Bounds on He₄⁶⁺ (regular tetrahedron, R = 0.8 bohr) carried over from other molecules

Two electrons move in the continuum around fixed nuclei: He(1), He(2), He(3) and He(4) form a regular tetrahedron of edge R, where R = 0.8. In atomic units Ĥ = h₁ + h₂ + 1/r₁₂, with h = −∇²/2 − 2/r_He(1) − 2/r_He(2) − 2/r_He(3) − 2/r_He(4). Energies omit the nuclear repulsion, 6·4/0.8 = 30. The point group is Td, with He(1) at (0.28, 0.28, 0.28), He(2) at (−0.28, −0.28, 0.28), He(3) at (0.28, −0.28, −0.28) and He(4) at (−0.28, 0.28, −0.28). How well do certified results for other charges and sizes bound the energy E of its lowest singlet and triplet, with no new integral?

Bounds are rounded outwards (lower ones down, upper ones up), with L/κ and its weighted sum rounded down. Percentages come from the printed numbers.

Let another molecule have the certified lower bound L, and fit on some of these centres when enlarged κ times. Scaling gives κT − ΣZ/r + 1/r₁₂ ≥ L/κ with its charges Z, where T is the kinetic energy. Averaging over equivalent placings shares those charges out. From a library of solved molecules of comparable charge and size, a linear program picks some, with weights w that use no more repulsion than Ĥ has (Σw ≤ 1), and leave a share t = 1 − Σwκ ≥ 0 of T. If charges totalling z are still missing, they and tT are bounded like a hydrogenic atom, which costs z²/t for singlets and 5z²/(8t) for triplets. Then E is at least Σ wL/κ less that cost. Each row names a molecule, its charges and the centres that it is put on, and κ is the first two centres' distance here over that in the molecule (rounded up if irrational).

singlets of diatomics | L | κ | Z at He(1) | L/κ | w
Be₂⁶⁺ (4, 4) on He(1), He(2) | −26.344 | 0.8/0.8 = 1 | 2 | −26.344 | 1
weighted sum |  | 1 | 2 | −26.3440 | 1

No charge is missing, so E ≥ −26.3440.

singlets of up to three centres | L | κ | Z at He(1) | L/κ | w
He₃⁴⁺ (2, 2, 2) on He(1), He(2), He(3) | −10.830 | 0.8/1.25 = 0.64 | 1.5 | −16.922 | 25/48
Li₃⁷⁺ (3, 3, 3) on He(1), He(2), He(3) | −25.817 | 0.8/0.8 = 1 | 2.25 | −25.817 | 7/24
Be₃¹⁰⁺ (4, 4, 4) on He(1), He(2), He(3) | −59.800 | 0.8/0.4 = 2 | 3 | −29.900 | 0.1875
weighted sum |  | 1 | 2 | −21.9498 | 1

No charge is missing, so E ≥ −21.9498.

singlets of up to four centres | L | κ | Z at He(1) | L/κ | w
He₃H⁵⁺ (2, 2, 2, 1) on He(1), He(2), He(3), He(4) | −17.017 | 0.8/0.8 = 1 | 1.75 | −17.017 | 0.8
Li₄¹⁰⁺ (3, 3, 3, 3) on He(1), He(2), He(3), He(4) | −35.151 | 0.8/0.8 = 1 | 3 | −35.151 | 0.2
weighted sum |  | 1 | 2 | −20.6438 | 1

No charge is missing, so E ≥ −20.6438. From above, the library's best singlet trial function for this shape, that of He₃H⁵⁺ (2, 2, 2, 1) on He(1), He(2), He(3), He(4), with κ = 1, has T ≤ 6.211, 1/r₁₂ ≤ 1.467 and Σ1/r ≥ 3.620 at He(1)/He(2)/He(3) and 2.969 at He(4), so E ≤ 6.211 + (1.467 − 6·3.620 − 2·2.969) ≤ −19.980.

triplets of diatomics | L | κ | Z at He(1) | L/κ | w
Be₂⁶⁺ (4, 4) on He(1), He(2) | −24.146 | 0.8/0.8 = 1 | 2 | −24.146 | 1
weighted sum |  | 1 | 2 | −24.1460 | 1

No charge is missing, so E ≥ −24.1460.

triplets of up to three centres | L | κ | Z at He(1) | L/κ | w
He₃⁴⁺ (2, 2, 2) on He(1), He(2), He(3) | −11.482 | 0.8/0.8 = 1 | 1.5 | −11.482 | 1/3
Li₃⁷⁺ (3, 3, 3) on He(1), He(2), He(3) | −22.335 | 0.8/0.8 = 1 | 2.25 | −22.335 | 2/3
weighted sum |  | 1 | 2 | −18.7174 | 1

No charge is missing, so E ≥ −18.7174.

triplets of up to four centres | L | κ | Z at He(1) | L/κ | w
He₃H⁵⁺ (2, 2, 2, 1) on He(1), He(2), He(3), He(4) | −13.926 | 0.8/0.8 = 1 | 1.75 | −13.926 | 0.8
Li₄¹⁰⁺ (3, 3, 3, 3) on He(1), He(2), He(3), He(4) | −30.619 | 0.8/0.8 = 1 | 3 | −30.619 | 0.2
weighted sum |  | 1 | 2 | −17.2646 | 1

No charge is missing, so E ≥ −17.2646. From above, the library's best triplet trial function for this shape, that of He₃H⁵⁺ (2, 2, 2, 1) on He(1), He(2), He(3), He(4), with κ = 1, has T ≤ 7.429, 1/r₁₂ ≤ 0.975 and Σ1/r ≥ 3.294 at He(1)/He(2)/He(3) and 2.562 at He(4), so E ≤ 7.429 + (0.975 − 6·3.294 − 2·2.562) ≤ −16.484.

Solving this system directly shows the losses. In brackets is each bound's distance from the direct upper bound, relative to the ionization energy (the ion's ground energy, from a separate trial function, less this level's upper bound: −10.920 + 20.244 = 9.324 for ¹A₁, −10.920 + 16.652 = 5.732 for ³T₂):

spin | direct enclosure | direct, without electron repulsion | carried lower bounds | carried upper bound
singlet | [−20.2444102, −20.2443974] | −21.840 (17%) | −26.3440 (65%), −21.9498 (18%), −20.6438 (4.3%) | −19.980 (2.8%)
triplet | [−16.6527323, −16.6526631] | −17.698 (18%) | −24.1460 (131%), −18.7174 (36%), −17.2646 (11%) | −16.484 (2.9%)

The carried bounds alone put the triplet at least 2.7154 above the singlet.